Is there a complete gap above band 2 of a base-centred orthorhombic lattice with space group Cmcm?

An atom in the infinite continuum has H = −∇² + V with

V = −6 cos x sin y sin z + 5 cos x cos y cos 2z.

The coordinates are the phases bᵢ·r of the conventional cell's reciprocal basis, so ∇² = ∂x² + 1.5∂y² + 0.5∂z², with energies in units of ħ²b₁²/2m. Reciprocal vectors G = (h, j, l) have integer entries with h + j even, and |G|² = h² + 1.5j² + 0.5l². Bound Δ = min E₃(k) − max E₂(k), over the whole Brillouin zone of the primitive cell.

Bounds are rounded outwards (lower ones down, upper ones up), and squared distances are rounded up. Percentages and bounds on Δ come from the printed numbers, unless marked “before rounding” or “by slope”.

Term by term V ≥ −(6×1 + 5×1) = −11, and subdividing the cell proves V ≥ v = −7.82. Treated as separate oscillators (uncertified), the wells give Δ ≈ 1.9.

well at (in units of π) | per primitive cell | V | curvatures κ | quanta √(2κ) | lowest level
(0, 0.28, 1/2) | 2 | −7.81 | 7.81, 8.71, 11.7 | 3.95, 4.17, 4.84 | −1.33
(0, 1, 0) | 2 | −5.00 | 3.41, 5.00, 14.1 | 2.61, 3.16, 5.31 | 0.54

Symmetry and time reversal leave 1/8 of the zone, a polyhedron with corners Γ = (0, 0, 0), (0, 0, 1/2), (1, 0, 0), (1, 1/6, 0), (0, 5/6, 0), (1, 0, 1/2), (1, 1/6, 1/2) and (0, 5/6, 1/2), where |k|² ≤ 7/6. Plane waves up to a cutoff give upper bounds. On the rest H(k) ≥ d(G) = (|G| − |k|max)² − 7.82. If every d exceeds −0.3, subtracting Σ V|G⟩⟨G|V/(d + 0.3) over them (Schur) gives a lower matrix, whose levels below −0.3 are lower bounds at every k. Where a coarse search puts the edges, the two matrices give:

G² up to | waves | least d | E₂ at (1, 0, 0) | E₃ at Γ
4.5 | 33 | (√6 − 1.08)² − 7.82 ≈ −5.9 | ≤ −1.40, no lower bound | ≤ −0.48, no lower bound
8.5 | 61 | (√10 − 1.08)² − 7.82 ≈ −3.5 | ≤ −1.74, no lower bound | ≤ −0.68, no lower bound
15 | 159 | (√16 − 1.08)² − 7.82 ≈ 0.7 | [−2.53, −2.11] | [−0.852, −0.758]
23 | 275 | (√24 − 1.08)² − 7.82 ≈ 6.8 | [−2.160, −2.145] | [−0.7696, −0.7675]
32.5 | 461 | (√34 − 1.08)² − 7.82 ≈ 14.8 | [−2.15117, −2.15085] | [−0.76834, −0.76822]

With 461 waves, the symmetry points and corners (not all listed) show that Δ ≤ −0.76 + 2.16 = 1.4:

k | levels for V = 0 | lower bands, roughly | E₂ | E₃
Γ | 0, 1/2 (×2) | −2.3 | [−2.24, −2.23] | [−0.77, −0.76]
(0, 0, 1/2) | 1/8 (×2), 9/8 (×2) | −2.3 | [−2.26, −2.25] | [−0.63, −0.62]
(1/2, 1/2, 0) | 5/8 (×2), 9/8 (×4) | −2.2 | [−2.20, −2.19] | [−0.61, −0.60]
(1/2, 1/2, 1/2) | 3/4 (×4) | −2.2 | [−2.21, −2.20] | [−0.53, −0.52]
(1, 0, 0) | 1 (×2), 3/2 (×6) | −2.2 | [−2.16, −2.15] | [−0.48, −0.47]

In between, use that H(k) − |k|² is affine in k. Cut the domain into six cells and freeze the two lowest states of each centre. Their top Ritz value is at least E₂ and convex in k, so the corners prove E₂ ≤ −1.51:

corners | top Ritz value there
Γ, (0, 0, 1/2), (1, 0, 1/2), (1, 1/6, 1/2) | −1.93, −2.01, −1.86, −1.84
Γ, (0, 0, 1/2), (1, 1/6, 1/2), (0, 5/6, 1/2) | −2.01, −2.09, −1.59, −1.61
Γ, (1, 0, 0), (1, 0, 1/2), (1, 1/6, 1/2) | −1.63, −2.03, −2.04, −2.02
Γ, (1, 0, 0), (1, 1/6, 0), (1, 1/6, 1/2) | −1.64, −2.05, −2.06, −2.00
Γ, (1, 1/6, 0), (0, 5/6, 0), (0, 5/6, 1/2) | −1.84, −1.51, −1.88, −1.81
Γ, (1, 1/6, 0), (1, 1/6, 1/2), (0, 5/6, 1/2) | −1.81, −1.84, −1.85, −1.51

For E₃, cut the domain afresh, and in each cell add to the lower matrix a large multiple of the projector on the centre's two lowest states. That has rank two, so the least eigenvalue μ is still at most E₃. For any point c, μ − |k − c|² is concave in k, so its least value at the corners bounds the whole cell. With rounded entries this gives E₃ ≥ −1.06:

corners | μ there | c | squared distance to c | least difference
Γ, (0, 0, 1/2), (1, 0, 1/2), (1, 1/6, 1/2) | −0.82, −0.64, −0.41, −0.44 | (0.34, 0.06, 0.17) | 0.14, 0.18, 0.50, 0.51 | −0.96
Γ, (0, 0, 1/2), (1, 1/6, 1/2), (0, 5/6, 1/2) | −0.82, −0.64, −0.44, −0.52 | (0.25, 0.29, 0.28) | 0.23, 0.22, 0.61, 0.53 | −1.05
Γ, (1, 0, 0), (1, 0, 1/2), (1, 1/6, 1/2) | −0.79, −0.49, −0.42, −0.45 | (0.35, 0.06, 0.18) | 0.15, 0.45, 0.48, 0.50 | −0.95
Γ, (1, 0, 0), (1, 1/6, 0), (1, 1/6, 1/2) | −0.78, −0.48, −0.50, −0.46 | (0.37, 0.06, 0.17) | 0.16, 0.42, 0.43, 0.47 | −0.94
Γ, (1, 1/6, 0), (0, 5/6, 0), (0, 5/6, 1/2) | −0.78, −0.50, −0.50, −0.52 | (0.3, 0.33, 0.17) | 0.27, 0.55, 0.49, 0.53 | −1.05
Γ, (1, 1/6, 0), (1, 1/6, 1/2), (0, 5/6, 1/2) | −0.79, −0.51, −0.45, −0.53 | (0.3, 0.33, 0.17) | 0.27, 0.55, 0.59, 0.53 | −1.06

Conversely, E₂ ≥ −2.15117 at (1, 0, 0) and E₃ ≤ −0.76822 at Γ, so Δ ≤ 1.38295. The slack is the distance to that, as a share of its size. Now bisect the worst cell repeatedly, each half keeping its parent's bound if that is better. Here the corner values and distances aren't rounded. For comparison, the last column uses only that √(E + 7.82) has slope at most 1 in k, with at least as many cells.

cells | max E₂ ≤ | min E₃ ≥ | Δ ≥ | slack | time | Δ ≥, by slope
6 + 6 | −1.51 | −1.06 | 0.45 | 67% | 1.3 s | −6.99
8 + 8 | −1.59 | −1.04 | 0.55 | 60% | 2.1 s | −6.24
40 + 40 | −1.98 | −0.86 | 1.12 | 19% | 13 s | −2.87
200 + 200 | −2.113 | −0.769 | 1.344 | 2.8% | 64 s | −1.03
800 + 200 | −2.1487 | −0.7686 | 1.3801 | 0.21% | 100 s | 0.01

So 1.3801 ≤ Δ ≤ 1.38295, and the gap is complete. Before rounding, the cutoff's uncertainty in the two levels behind the upper bound makes up 15% of this interval. Discarding the cells whose bounds rule them out puts the minimum within 0.068 of Γ, up to symmetry. The oscillator estimate is about 1.4 times the gap.

The same proof at other depths gives:

V scaled by | max E₂ | min E₃ | Δ
0.25 | [0.82, 0.84] | [0.40, 0.42] | [−0.44, −0.40]
0.5 | [−0.04, −0.02] | [0.15, 0.16] | [0.17, 0.20]
0.75 | [−1.04, −1.01] | [−0.25, −0.24] | [0.76, 0.80]
1 | [−2.15117, −2.1487] | [−0.7686, −0.76822] | [1.3801, 1.38295]

The gap opens between 0.25 and 0.5 times this depth.